Raising a lower bound with batches of operators: 5 electrons in 5 orbitals of the vinoxy radical with its C2–O bond stretched to 1.40 Å

The vinoxy radical (C₂H₃O, SMILES [CH2]C=O, with its heavy atoms numbered from the left), with its C2–O bond stretched from 1.23 to 1.40 Å. Bond lengths in Å: C1–C2 1.41. We keep 5 electrons in 5 localized ROHF/6-31G orbitals of the doublet, and freeze the other 18. Filled in the mean field: 1 = σ(C2–O), 2 = π(C1–C2). Half filled: 3 = p(O). Empty: 4 = π*(C1–C2), 5 = σ*(C2–O).

Let a_p and b_p remove an up and a down electron from orbital p, and E_pq = a_p†a_q + b_p†b_q. Then H = Σ h_pq E_pq + ½ Σ (pq|rs) (E_pq E_rs − δ_qr E_ps) is defined by these rounded integrals, with h_pq = h_qp and (pq|rs) = (qp|rs) = (rs|pq). Any others are set to zero. That can drop small repulsion integrals. With that and the rounding, this H is only a model of the active space. Energies are in millihartree.
h11 = −3138, h22 = −1908, h33 = −2290, h44 = −1578, h55 = −1994, h15 = 140, h23 = −279, h24 = 240, h34 = −156
(11|11) = 805, (11|22) = 392, (11|33) = 598, (11|44) = 383, (11|55) = 701, (22|22) = 419, (22|33) = 324, (22|44) = 439, (22|55) = 407, (33|33) = 688, (33|44) = 309, (33|55) = 537, (44|44) = 485, (44|55) = 411, (55|55) = 672
(12|12) = 22, (13|13) = 44, (14|14) = 14, (15|15) = 185, (23|23) = 62, (24|24) = 125, (25|25) = 18, (34|34) = 43, (35|35) = 25, (45|45) = 23
(11|15) = −88, (11|23) = 100, (11|24) = −92, (11|34) = 78, (22|15) = 52, (22|23) = −28, (22|24) = −31, (22|34) = −11, (33|15) = −159, (33|23) = 129, (33|24) = −15, (33|34) = 98, (44|15) = 68, (44|23) = −45, (44|24) = −13, (44|34) = −28, (55|15) = −30, (55|23) = 69, (55|24) = −102, (55|34) = 67
(12|13) = 22, (12|14) = −12, (12|25) = 12, (12|35) = −12, (12|45) = −20, (13|25) = −3, (13|35) = −30, (13|45) = −13, (14|25) = −15, (14|35) = −3, (14|45) = 15, (15|23) = −62, (15|24) = −47, (15|34) = −38, (23|24) = −23, (23|34) = 46, (24|34) = −40, (25|35) = 5, (25|45) = −16, (35|45) = 8

E₀ is the lowest energy of this finite-basis H for 5 electrons with total spin 1/2. ⟨H⟩ is linear in the moments γ_pq = ⟨E_pq⟩ and Γ(pq|rs) = ⟨E_pq E_rs⟩ − δ_qr γ_ps, the spin-free one- and two-electron reduced density matrices (RDMs). As H is real, we can take the state to be real, with γ_pq = γ_qp and Γ(pq|rs) = Γ(rs|pq) = Γ(qp|sr). Minimizing ⟨H⟩ over all values of the moments that meet a chosen set of necessary conditions is a semidefinite program, and gives a lower bound (the variational 2-RDM method, or bootstrap).

Our operators are the excitations E_pq, the triplet excitations M_pq = √6 b_p†a_q, the singlet pairs S_pq = b_q a_p + b_p a_q, the triplet pairs T_pq = √6 a_q a_p, the hole pairs S† and T†, and c_p = √2 a_p and c†. The square roots only clear fractions. Averaging a state over all directions of its spin leaves γ and Γ unchanged, so we always do so, for trial states too. Then γ and Γ determine the averages of our operators' products, through ⟨a_p†a_q⟩ = γ_pq/2, ⟨a_p†b_r†b_s a_q⟩ = [2Γ(pq|rs) + Γ(ps|rq)]/6 and ⟨a_p†a_r†a_s a_q⟩ = [Γ(pq|rs) − Γ(ps|rq)]/6, and the same with a and b exchanged.

The N-representability conditions that we impose are:
- Sum rules, two for the number of electrons and one for the total spin: Σ γ_pp = 5, Σ_r Γ(pq|rr) = 4γ_pq and Σ Γ(pq|qp) = −4.
- The square O†O has ⟨O†O⟩ ≥ 0 for every real combination O of the operators in a chosen basis, so that their moment matrix ⟨A†B⟩ is positive semidefinite. It has a block for each type of operator, and the constant 1 counts as type E. Complete blocks give the P (S, T), Q (S†, T†) and G (E, M) conditions.

For a cubic operator O, the three-body terms cancel in the anticommutator {O†, O} = O†O + OO†, which we take as its square. So ⟨{O†, O}⟩ ≥ 0 is one more condition on the same moments (Erdahl). Cubic operators in the basis get blocks of their own, with entries ⟨{A†, B}⟩. The blocks Ec and Ma hold the products E_pq c_r (spin 1/2) and M_pq a_r (spin 3/2), and if complete they give the T2 condition. Sc and Ta hold S_pq c_r (spin 1/2) and T_pq a_r (spin 3/2), and give T1. Not all are independent, as S_pq c_r + S_qr c_p + S_rp c_q = 0.

This H is small enough to diagonalize, so we do that first. To make a trial state, we take the main kets of the exact lowest state, and optimize and round their amplitudes. This trial state, which we don't normalize, gives an upper bound. In its kets, pq creates the singlet pair a_p†b_q† + a_q†b_p†, pp creates a_p†b_p†, and a lone p creates a_p†.
ψ = 500|11 22 3⟩ − 131|11 23 4⟩ − 95|11 33 2⟩ − 94|11 44 3⟩ − 78|11 22 4⟩ − 61|11 24 3⟩ − 41|22 55 3⟩ − 31|11 44 2⟩ − 27|11 33 4⟩ − 27|15 33 2⟩ − 17|22 35 1⟩ − 13|12 45 3⟩ + 12|23 55 4⟩ + 11|15 22 4⟩ − 10|15 33 4⟩ + 9|44 55 3⟩ + 6|11 55 2⟩ − 6|11 55 3⟩ + 6|15 24 3⟩ + 6|15 44 2⟩ + 5|24 55 3⟩ + 5|33 55 2⟩ − 4|13 44 5⟩ − 4|15 22 3⟩ + 4|22 55 4⟩ + 3|11 55 4⟩ − 3|12 34 5⟩ − 3|22 44 3⟩ − 2|23 45 1⟩
Its energy is U ≈ −7971.357, and its correlation energy, counted from its first ket, is 75. The orbitals hold 1.98, 1.81, 1.01, 0.18 and 0.02 electrons. By the gap we mean U minus the lower bound, and by a gain or loss a rise or fall of the lower bound. We also use E₀ to judge our progress and decide when to stop.

We start with every linear and quadratic operator in the basis. The bound is then −7981.31.

For a large molecule, one solve for each operator is too slow, so here we add batches of up to 7. A candidate is an operator or small group that would give its block a negative eigenvalue at the minimizer, and its square is that of the lowest eigenvector. In each round we shortlist up to 80 candidates, by cheap estimates that use ψ. Choices are made before rounding, and ties or very near ties are broken arbitrarily. Gains, losses and computed bounds follow from the rounded gaps, so a very small gain or loss shows as zero. Moments, matrix entries, weights and other diagnostics are each rounded from unrounded values, so they can disagree in the last digits, or show as zero when small. Numbers are computed in floating point unless they are called proved. Proved bounds are rounded outwards, and the windows between them come from the printed numbers, as do percentages. By the minimizer we mean the optimal moments, taken near their analytic centre if they aren't unique.

If a square averages to −v at the minimizer, forcing it up to zero should raise the bound by about kv²/2, where k is its stiffness. A new operator often gains more than that, since it allows other squares too. One extra solve gives the stiffness of every square: 1/k = gᵀ(∇²Φ)⁻¹g, where g is the gradient of that average with respect to the independent moments, and Φ = −μ Σ log det is the interior-point solver's barrier, summed over the blocks and scalar inequalities, at the central path's point with μ = gap/200.

Candidates can overlap, if they push the minimizer the same way. With C_ij = g_iᵀ(∇²Φ)⁻¹g_j, the overlap of two is C_ij/√(C_ii C_jj), and a batch's joint estimate is the maximum of w·v − wᵀCw/2 over weights w ≥ 0. We fill batches in several ways: by violation per operator, by estimate per operator, by whatever adds most to the joint estimate per operator, and by estimate within each of the two most promising blocks, if that gives a full batch that is new. To offset the factors √6, we divide the violations in blocks Ma and Ta by 1.5 before comparing them. We then solve again for each batch and keep the best. The gains of single candidates and pairs are shown only for comparison, and the pairs are mostly those with the lowest and highest overlaps.

The dual solution is a certificate: it writes ⟨H⟩ as the bound plus nonnegative terms, such as weighted squares. A term's slack is its value in ψ, so the slacks add up to the gap and show where the bound, or ψ, falls short. In a tight certificate, an operator's square can therefore have a large weight only if the operator nearly annihilates ψ. A certificate's split into squares isn't unique, so squares that we quote in different places can come from different splits.

Round 1. The gap is 9.95.
Slack in each block or other part of the certificate, leaving out any that rounds to zero: E 5.6, M 2.1, S 0.8, S† 0.9, T† 0.6.
Terms with most slack, taking at most one from each block: the square of E15 + 0.65 E22 + 0.62 E44 − 0.99 + … with weight 196 has 1.7; the square of M55 + 0.79 M11 + 0.22 M34 − 0.19 M15 + … with weight 41 has 1.0; the square of T15† − 0.13 T24† − 0.07 T23† − 0.04 T34† with weight 65 has 0.5.
The off-diagonal moments that lower the minimizer's energy most, relative to ψ, are Γ(24|24) = −0.37 (−0.31 in ψ; coefficient 125 in ⟨H⟩, counting every term with this moment), Γ(15|15) = −0.178 (−0.160 in ψ; coefficient 185 in ⟨H⟩), Γ(15|33) = 0.059 (0.049 in ψ; coefficient −318 in ⟨H⟩) and Γ(15|23) = 0.130 (0.108 in ψ; coefficient −124 in ⟨H⟩).
The candidates in any of the batches:
add | lowest eigenvector of the enlarged matrix | eigenvalue −v | eigenvector's square in ψ | k | kv²/2 | gain
E21c5, E25c1, E31c5 | 0.7 E31c5 + 0.6 E25c1 − 0.5 E21c5 | −0.027 | 0.0068 | 2400 | 0.87 | 0.73
S11c5 | S11c5 | −0.0077 | 0.0023 | 3600 | 0.11 | 0.11
S11c5, S22c5 | S11c5 − 0.1 S22c5 | −0.016 | 0.0048 | 1700 | 0.22 | 0.21
S12c5, S13c5 | 0.8 S13c5 − 0.5 S12c5 | −0.015 | 0.0079 | 3300 | 0.37 | 0.27
S14c5 | S14c5 | −0.011 | 0.0086 | 2000 | 0.12 | 0.13
S14c5, S35c1, S45c1, S55c2 | 0.7 S14c5 − 0.6 S45c1 + 0.4 S35c1 + 0.1 S55c2 | −0.040 | 0.0029 | 1500 | 1.2 | 1.05
T23a4 | T23a4 | −0.016 | 0.0042 | 2100 | 0.27 | 0.45
Some pairs of them:
one | other | overlap | gain from both
E21c5, E25c1, E31c5 | S12c5, S13c5 | 0.52 | 0.73
E21c5, E25c1, E31c5 | T23a4 | 0.42 | 0.78
S12c5, S13c5 | S14c5, S35c1, S45c1, S55c2 | −0.21 | 1.56
The batches:
filled by | candidates | sum of estimates | joint estimate | gain
most violated | S14c5; T23a4; E21c5, E25c1, E31c5; S11c5, S22c5 | 1.48 | 1.3 | 1.15
highest estimates | S14c5, S35c1, S45c1, S55c2; E21c5, E25c1, E31c5 | 2.07 | 1.8 | 1.52
best joint estimate | S14c5, S35c1, S45c1, S55c2; S12c5, S13c5; S11c5 | 1.68 | 2.2 | 1.73
We keep S11c5, S12c5, S13c5, S14c5, S35c1, S45c1 and S55c2.

Round 2. The gap is 8.22.
The candidates in any of the batches:
add | eigenvector | −v | in ψ | k | kv²/2 | gain
M41a5, M53a5 | 0.9 M41a5 + 0.4 M53a5 | −0.012 | 0.0063 | 3100 | 0.22 | 0.34
S11c3 | 0.7 S13c5 − 0.6 S35c1 − 0.3 S12c5 − 0.05 S11c3 + … | −0.0046 | 0.0043 | 8700 | 0.09 | 0.13
S15c2 | 0.8 S12c5 + 0.6 S15c2 − 0.3 S35c1 + 0.08 S14c5 + … | −0.010 | 0.0015 | 12000 | 0.60 | 0.49
S22c3, S23c4, S44c2 | 0.8 S23c4 + 0.5 S44c2 − 0.2 S12c5 + 0.2 S22c3 + … | −0.023 | 0.0077 | 1800 | 0.48 | 0.54
S22c5 | S11c5 − 0.2 S22c5 | −0.010 | 0.0064 | 1900 | 0.10 | 0.18
S22c5, S33c1, S34c1 | 0.8 S11c5 + 0.4 S33c1 + 0.4 S34c1 − 0.1 S22c5 | −0.020 | 0.010 | 1600 | 0.32 | 0.46
S23c4, S33c2, S34c2, S44c3 | 0.6 S33c2 − 0.6 S23c4 + 0.5 S34c2 + 0.2 S12c5 + … | −0.032 | 0.018 | 770 | 0.39 | 0.70
S23c4, S33c2, S44c3 | 0.8 S23c4 − 0.5 S33c2 − 0.2 S12c5 − 0.2 S44c3 + … | −0.023 | 0.0074 | 1700 | 0.45 | 0.49
S25c1 | 0.9 S25c1 − 0.4 S12c5 + 0.2 S35c1 − 0.08 S14c5 + … | −0.024 | 0.0049 | 1700 | 0.49 | 0.49
Some pairs of them:
one | other | overlap | gain from both
M41a5, M53a5 | S15c2 | 0.16 | 0.68
S15c2 | S23c4, S33c2, S44c3 | −0.17 | 1.19
S15c2 | S25c1 | 0.95 | 0.49
S22c5 | S23c4, S33c2, S34c2, S44c3 | −0.04 | 0.79
The batches:
filled by | candidates | sum of estimates | joint estimate | gain
most violated | S25c1; S15c2; S22c5; S23c4, S33c2, S34c2, S44c3 | 1.58 | 1.3 | 1.59
highest estimates | S15c2; S25c1; S22c3, S23c4, S44c2; M41a5, M53a5 | 1.79 | 1.2 | 1.34
best joint estimate | S15c2; S23c4, S33c2, S44c3; S22c5, S33c1, S34c1 | 1.37 | 1.6 | 1.59
block Sc only | S15c2; S25c1; S22c3, S23c4, S44c2; S22c5; S11c3 | 1.76 | 1.2 | 1.38
We keep S15c2, S22c5, S23c4, S33c1, S33c2, S34c1 and S44c3. The new certificate has S44c3 in the square of S23c4 − 0.71 S12c5 − 0.68 S33c2 − 0.23 S44c3 + …, with weight 16, and its cross terms with S44c3 supply 15 of the coefficient 92 of Γ(23|34) in ⟨H⟩.

Round 3. The gap is 6.63.
The candidates in any of the batches:
add | eigenvector | −v | in ψ | k | kv²/2 | gain
M11a5, M21a4 | M11a5 + 0.2 M21a4 | −0.014 | 0.0055 | 4100 | 0.40 | 0.42
M21a5 | M21a5 | −0.00069 | 0.0045 | 4800 | <0.01 | 0.01
M31a5 | M31a5 | −0.0043 | 0.0026 | 6400 | 0.06 | 0.09
M41a5 | M41a5 | −0.010 | 0.0048 | 4000 | 0.20 | 0.20
M42a5, M51a5 | M51a5 + 0.2 M42a5 | −0.0071 | 0.0058 | 3000 | 0.08 | 0.11
S11c3 | 0.7 S35c1 − 0.7 S13c5 − 0.2 S45c1 + 0.05 S11c3 + … | −0.0064 | 0.0042 | 9900 | 0.20 | 0.20
S22c4, S34c2 | 0.7 S34c2 + 0.6 S22c4 − 0.3 S23c4 + 0.2 S44c3 + … | −0.023 | 0.0058 | 1100 | 0.29 | 0.68
S23c5, S33c5 | 0.6 S34c1 + 0.5 S33c5 + 0.4 S23c5 + 0.4 S33c1 + … | −0.014 | 0.010 | 3500 | 0.34 | 0.40
S23c5, S33c5, S44c5 | 0.5 S33c5 + 0.5 S34c1 + 0.4 S23c5 − 0.4 S22c5 + … | −0.024 | 0.013 | 2400 | 0.69 | 0.83
S33c4 | 0.7 S33c4 − 0.5 S33c2 + 0.4 S23c4 − 0.2 S13c5 + … | −0.019 | 0.0052 | 1500 | 0.27 | 0.38
S44c1, S55c1 | S55c1 + 0.2 S33c1 − 0.1 S44c1 + 0.05 S11c5 + … | −0.019 | 0.0060 | 4000 | 0.72 | 0.49
S44c2 | 0.8 S44c2 − 0.4 S33c2 − 0.3 S14c5 + 0.1 S44c3 + … | −0.013 | 0.026 | 500 | 0.04 | 0.09
S55c1 | S55c1 + 0.2 S33c1 + 0.06 S11c5 + 0.04 S34c1 + … | −0.012 | 0.0042 | 3200 | 0.23 | 0.26
S55c3 | 0.6 S13c5 − 0.5 S35c1 + 0.5 S14c5 + 0.08 S55c3 + … | −0.0057 | 0.0075 | 11000 | 0.18 | 0.20
T13a5 | T13a5 | −0.0065 | 0.0017 | 5500 | 0.12 | 0.16
Some pairs of them:
one | other | overlap | gain from both
M31a5 | S55c3 | −0.37 | 0.41
M41a5 | M42a5, M51a5 | 0.63 | 0.20
M42a5, M51a5 | S22c4, S34c2 | 0.00 | 0.78
M42a5, M51a5 | T13a5 | 0.59 | 0.16
The batches:
filled by | candidates | sum of estimates | joint estimate | gain
most violated | S33c4; S44c2; S55c1; S22c4, S34c2; S23c5, S33c5 | 1.17 | 0.85 | 1.85
highest estimates | S44c1, S55c1; S33c4; S23c5, S33c5, S44c5; S11c3 | 1.88 | 1.7 | 1.84
best joint estimate | S44c1, S55c1; S55c3; S23c5, S33c5, S44c5; T13a5 | 1.71 | 1.9 | 1.93
block Ma only | M11a5, M21a4; M41a5; M31a5; M42a5, M51a5; M21a5 | 0.74 | 0.43 | 0.44
We keep S23c5, S33c5, S44c1, S44c5, S55c1, S55c3 and T13a5. To see why S22c5 and S44c5 go together, note that (S22c5)†|11 44 3⟩ = (S44c5)†|11 22 3⟩. These kets have amplitudes −94 and 500 in ψ, so they cancel in the adjoint of S22c5 + 0.19 S44c5. Its square averages to 0.081 in ψ, against 0.31 for S22c5 alone. The new certificate has S44c5 in the square of S34c1 + 0.9 S33c5 + 0.73 S33c1 + 0.7 S23c5 − 0.41 S22c5 − 0.11 S44c5 + …, with weight 22, and its cross terms with S44c5 supply −13 of the coefficient −80 of Γ(24|34) in ⟨H⟩.

Round 4. The gap is 4.70.
Terms with most slack: the square of E15 + 0.34 E44 + 0.33 E22 − 0.51 + … with weight 459 has 0.8; the square of S34c1 + 0.91 S33c5 + 0.71 S23c5 + 0.71 S33c1 + … with weight 22 has 0.6.
Off the diagonal, the energy is lowered most by Γ(24|24) = −0.337 (−0.309 in ψ; coefficient 125 in ⟨H⟩), Γ(15|33) = 0.058 (0.049 in ψ; coefficient −318 in ⟨H⟩) and γ34 = −0.204 (−0.213 in ψ; coefficient −312 in ⟨H⟩).
The candidates in any of the batches:
add | eigenvector | −v | in ψ | k | kv²/2 | gain
S11c2 | 0.6 S45c1 − 0.6 S14c5 − 0.3 S12c5 + 0.024 S11c2 + … | −0.0028 | 0.0040 | 20000 | 0.08 | 0.12
S11c3 | 0.9 S35c1 − 0.5 S13c5 + 0.07 S45c1 + 0.05 S11c3 + … | −0.0090 | 0.0047 | 11000 | 0.45 | 0.41
S11c4 | 0.7 S12c5 + 0.6 S35c1 − 0.3 S13c5 − 0.1 S11c4 + … | −0.0051 | 0.0041 | 13000 | 0.17 | 0.29
S22c1 | 0.5 S34c1 + 0.4 S33c5 + 0.4 S33c1 − 0.09 S22c1 + … | −0.010 | 0.011 | 3400 | 0.17 | 0.34
S22c4 | 0.8 S23c4 − 0.6 S22c4 − 0.2 S44c3 − 0.1 S33c2 + … | −0.012 | 0.0043 | 2500 | 0.18 | 0.25
S23c1 | 0.8 S33c1 − 0.4 S23c1 + 0.3 S23c5 + 0.3 S33c5 + … | −0.026 | 0.0084 | 670 | 0.23 | 0.35
S24c1 | 0.7 S11c5 + 0.6 S24c1 + 0.3 S33c1 + 0.1 S23c5 + … | −0.0074 | 0.0023 | 4500 | 0.12 | 0.15
S24c5 | 0.7 S24c5 − 0.4 S11c5 + 0.3 S22c5 + 0.3 S55c1 + … | −0.012 | 0.0067 | 3100 | 0.22 | 0.23
S33c4 | 0.6 S33c2 − 0.5 S33c4 − 0.5 S23c4 + 0.3 S13c5 + … | −0.0085 | 0.0039 | 3100 | 0.11 | 0.24
S34c5 | 0.6 S23c5 + 0.4 S34c1 − 0.4 S22c5 + 0.2 S34c5 + … | −0.0091 | 0.011 | 3300 | 0.14 | 0.26
T14a5 | 0.9 T14a5 + 0.4 T13a5 | −0.011 | 0.0029 | 1500 | 0.09 | 0.12
Some pairs of them:
one | other | overlap | gain from both
S22c1 | S23c1 | 0.56 | 0.45
S22c1 | S33c4 | 0.15 | 0.49
S22c4 | S34c5 | 0.47 | 0.33
S22c4 | T14a5 | −0.18 | 0.53
The batches:
filled by | candidates | sum of estimates | joint estimate | gain
most violated | S23c1; S22c4; S24c5; S22c1; S34c5; S11c3; S33c4 | 1.50 | 1.2 | 1.54
highest estimates | S11c3; S23c1; S24c5; S22c4; S22c1; S11c4; S34c5 | 1.56 | 1.2 | 1.66
best joint estimate | S11c3; S23c1; S22c4; S24c5; S11c2; S24c1; T14a5 | 1.37 | 1.3 | 1.81
We keep S11c2, S11c3, S22c4, S23c1, S24c1, S24c5 and T14a5. Note that S45c1|12 45 3⟩ = S11c2|11 22 3⟩ and S45c1|15 24 3⟩ = −0.5 S11c2|11 22 3⟩. In ψ, |12 45 3⟩, |15 24 3⟩ and |11 22 3⟩ have amplitudes −13, 6 and 500, so they cancel in S45c1 + 0.032 S11c2. Its square averages to 0.013 in ψ, against 0.018 for S45c1 alone.

Round 5. The gap is 2.891.
Slack by part: E 0.76, M 0.35, S 0.31, S† 0.37, Sc 0.99, Ta 0.11.
Terms with most slack: the square of E15 + 0.2 E44 − 0.19 E33 − 0.19 + … with weight 521 has 0.7; the square of S34c1 + 0.95 S33c5 + 0.67 S33c1 − 0.62 S24c1 + … with weight 20 has 0.31; the square of S12† + 0.78 S13† − 0.12 S14† − 0.09 S35† + … with weight 60 has 0.23.
The candidates in any of the batches:
add | eigenvector | −v | in ψ | k | kv²/2 | gain
S11c4 | 0.8 S12c5 + 0.4 S15c2 + 0.3 S13c5 − 0.1 S11c4 + … | −0.0028 | 0.0014 | 24000 | 0.094 | 0.155
S12c4 | 0.6 S22c5 + 0.5 S24c1 + 0.4 S24c5 − 0.2 S12c4 + … | −0.0025 | 0.0070 | 17000 | 0.053 | 0.080
S14c2 | 0.6 S24c1 + 0.6 S22c5 + 0.4 S24c5 + 0.1 S14c2 + … | −0.0021 | 0.0059 | 28000 | 0.062 | 0.080
S22c3 | 0.7 S23c4 + 0.7 S22c4 − 0.3 S12c5 + 0.2 S22c3 + … | −0.0040 | 0.0024 | 1000 | 0.008 | 0.032
S24c3 | 0.7 S23c4 + 0.5 S24c3 − 0.4 S22c4 − 0.2 S33c2 + … | −0.0029 | 0.00051 | 11000 | 0.046 | 0.069
S33c4 | 0.9 S33c4 − 0.3 S13c5 − 0.3 S23c4 + 0.2 S35c1 + … | −0.0065 | 0.0023 | 760 | 0.016 | 0.081
S34c2 | 0.7 S34c2 + 0.5 S22c4 − 0.3 S23c4 + 0.3 S33c2 + … | −0.0053 | 0.0012 | 3300 | 0.046 | 0.069
S34c2, S44c2 | 0.7 S22c4 + 0.5 S34c2 − 0.4 S44c2 − 0.3 S23c4 + … | −0.0095 | 0.0012 | 4100 | 0.19 | 0.280
S34c5 | 0.5 S23c5 + 0.4 S24c5 + 0.4 S55c1 + 0.2 S34c5 + … | −0.0036 | 0.0033 | 5700 | 0.037 | 0.075
S44c2 | 0.7 S22c4 − 0.5 S23c4 − 0.5 S44c2 + 0.1 S33c2 + … | −0.0055 | 0.0011 | 4300 | 0.065 | 0.121
S55c4 | 0.7 S12c5 − 0.5 S13c5 + 0.4 S15c2 + 0.015 S55c4 + … | −0.0011 | 0.0015 | 86000 | 0.052 | 0.076
T12a5 | 0.7 T13a5 + 0.6 T14a5 − 0.4 T12a5 | −0.00079 | 0.0020 | 15000 | 0.005 | 0.010
Some pairs of them:
one | other | overlap | gain from both
S12c4 | S14c2 | 0.99 | 0.080
S24c3 | S33c4 | −0.60 | 0.295
S24c3 | S34c2 | 0.99 | 0.069
S34c2 | T12a5 | −0.12 | 0.090
The batches:
filled by | candidates | sum of estimates | joint estimate | gain
most violated | S33c4; S44c2; S34c2; S22c3; S34c5; S24c3; S11c4 | 0.312 | 0.38 | 0.884
highest estimates | S11c4; S34c2, S44c2; S14c2; S12c4; S55c4; S24c3 | 0.497 | 0.31 | 0.508
best joint estimate | S11c4; S34c2, S44c2; S33c4; S34c5; T12a5; S55c4 | 0.394 | 0.48 | 0.847
We keep S11c4, S22c3, S24c3, S33c4, S34c2, S34c5 and S44c2. Note that S22c4|11 22 4⟩ = S22c3|11 22 3⟩. These kets have amplitudes −78 and 500 in ψ, so they cancel in S22c4 + 0.16 S22c3. Its square averages to 0.031 in ψ, against 0.10 for S22c4 alone. The new certificate has S22c3 in the square of S12c5 + 0.89 S15c2 − 0.86 S35c1 + 0.59 S22c4 + 0.41 S33c4 + 0.19 S22c3 + …, with weight 26, and its cross terms with S22c3 supply −17 of the coefficient −46 of Γ(23|24) in ⟨H⟩.

Round 6. The gap is 2.007.
Slack by part: E 0.69, M 0.30, S 0.06, S† 0.26, Sc 0.57, Ta 0.13.
Terms with most slack: the square of E15 − 0.21 E33 − 0.18 E23 − 0.18 E24 + … with weight 532 has 0.6; the square of S24c5 + 0.59 S34c1 + 0.45 S33c5 + 0.23 S44c1 + … with weight 70 has 0.28.
The candidates in any of the batches:
add | eigenvector | −v | in ψ | k | kv²/2 | gain
S12c3 | 0.6 S23c5 + 0.5 S33c1 − 0.3 S24c1 − 0.019 S12c3 + … | −0.00044 | 0.0032 | 10000 | 0.001 | 0.001
S12c4 | 0.5 S33c1 + 0.5 S23c5 − 0.4 S22c5 + 0.09 S12c4 + … | −0.00091 | 0.0026 | 14000 | 0.006 | 0.009
S12c4, S25c3 | 0.5 S33c1 + 0.5 S23c5 − 0.4 S22c5 − 0.3 S24c1 + … | −0.0014 | 0.0027 | 14000 | 0.014 | 0.016
S12c4, S35c2, S45c2 | 0.5 S33c1 − 0.4 S22c5 + 0.4 S23c5 − 0.4 S24c1 + … | −0.0019 | 0.0029 | 10000 | 0.018 | 0.020
S13c2 | 0.6 S23c5 + 0.5 S33c1 − 0.3 S24c1 + 0.019 S13c2 + … | −0.00045 | 0.0032 | 9800 | 0.001 | 0.001
S14c2 | 0.5 S33c1 + 0.5 S23c5 − 0.4 S22c5 − 0.09 S14c2 + … | −0.00085 | 0.0025 | 16000 | 0.006 | 0.009
S22c1 | 0.6 S23c5 + 0.5 S24c1 − 0.4 S24c5 − 0.06 S22c1 + … | −0.0015 | 0.0046 | 15000 | 0.017 | 0.022
S35c4 | 0.7 S24c5 + 0.5 S34c1 + 0.4 S33c5 + 0.014 S35c4 + … | −0.00026 | 0.0023 | 590000 | 0.020 | 0.027
S45c3 | 0.7 S24c5 + 0.5 S34c1 + 0.4 S33c5 − 0.014 S45c3 + … | −0.00026 | 0.0023 | 590000 | 0.020 | 0.027
S55c4 | 0.7 S12c5 + 0.4 S15c2 − 0.3 S14c5 + 0.014 S55c4 + … | −0.00072 | 0.00066 | 110000 | 0.029 | 0.043
T12a5 | 0.7 T12a5 − 0.6 T14a5 + 0.4 T13a5 | −0.0028 | 0.0020 | 7400 | 0.029 | 0.020
Some pairs of them:
one | other | overlap | gain from both
S12c3 | S13c2 | 1.00 | 0.001
S12c4, S25c3 | S13c2 | 0.85 | 0.019
S35c4 | S45c3 | 1.00 | 0.027
S55c4 | T12a5 | −0.14 | 0.081
The batches:
filled by | candidates | sum of estimates | joint estimate | gain
most violated | T12a5; S22c1; S12c4; S14c2; S55c4; S13c2; S12c3 | 0.089 | 0.079 | 0.121
highest estimates | T12a5; S55c4; S35c4; S45c3; S22c1; S12c4, S25c3 | 0.129 | 0.10 | 0.138
best joint estimate | T12a5; S55c4; S35c4; S22c1; S12c4, S35c2, S45c2 | 0.113 | 0.10 | 0.160
block Sc only | S55c4; S35c4; S45c3; S22c1; S12c4, S25c3; S14c2 | 0.106 | 0.065 | 0.106
We keep S12c4, S22c1, S35c2, S35c4, S45c2, S55c4 and T12a5.

With 42 operators added, the bound is −7973.204 and the gap is 1.847. We stop here, because we find too few candidates to choose between batches.

To judge what completing one block would gain, we can add up kv²/2 over the negative eigenvectors that it would have at the last minimizer:
block | lowest eigenvalue | Σ kv²/2 | gain
Ec | −0.0054 | 0.48 | 0.477
Ma | −0.0011 | 0.023 | 0.021
Sc | −0.00068 | 0.005 | 0.008
Ta | −0.000043 | <0.001 | 0.001
Completing every cubic block would leave a gap of 1.358.

Call an orbital full if it holds over 1.5 electrons in ψ, empty if under 0.5, and otherwise half-full. This is what the bound loses when a whole class of operators is taken out of the basis, leaving aside the constant and any linear operators:
block | takes electrons from | puts them into | operators | loss
Sc | full, full, full | – | 2 | 0.050
Sc | full, full, half-full | – | 3 | 0.450
Sc | empty, full, full | – | 8 | 1.55
Sc | empty, full, half-full | – | 8 | 3.37
Sc | empty, empty, full | – | 8 | 1.50
Sc | full, half-full, half-full | – | 2 | 0.500
Sc | empty, half-full, half-full | – | 2 | 0.285
Sc | empty, empty, half-full | – | 4 | 0.704
Sc | empty, empty, empty | – | 2 | 0.094
Ta | empty, full, full | – | 1 | 0.029
Ta | empty, full, half-full | – | 1 | 0.069
Ta | empty, empty, full | – | 1 | 0.319

The sum-of-squares certificate for the conditions that we chose, rounded to rational numbers and verified in exact arithmetic, proves E₀ ≥ −7973.205. These are some of its main squares:
weight | operator | slack
733 | S23c4 + 0.96 S24c3 + 0.95 S34c2 + 0.03 S12c5 + … | 0.001
80 | S12c5 + 0.68 S15c2 − 0.5 S34c2 − 0.31 S24c3 + … | 0.06
61 | S24c5 + 0.56 S34c1 + 0.42 S33c5 − 0.33 S24c1 + … | 0.19
45 | S34c2 + 0.79 S22c4 + 0.63 S24c3 − 0.39 S35c1 + … | 0.03
24 | S35c1 − 0.94 S13c5 − 0.6 S22c4 + 0.52 S24c3 + … | 0.07
3.8 | S23c5 + 0.74 S33c1 + 0.69 S24c1 + 0.46 S34c1 + … | 0.05
Since S35c1 takes an electron from the nearly empty σ*(C2–O), and its adjoint puts an electron into the nearly full σ(C2–O), both nearly annihilate ψ, and its square averages to only 0.017 there.

With the trial state, we have proved −7973.205 ≤ E₀ ≤ −7971.357, a window of 1.848, or 2.5% of ψ's correlation energy. Our earlier diagonalization gave E₀ ≈ −7971.541, so the lower bound is off by 1.664 and the upper by 0.184.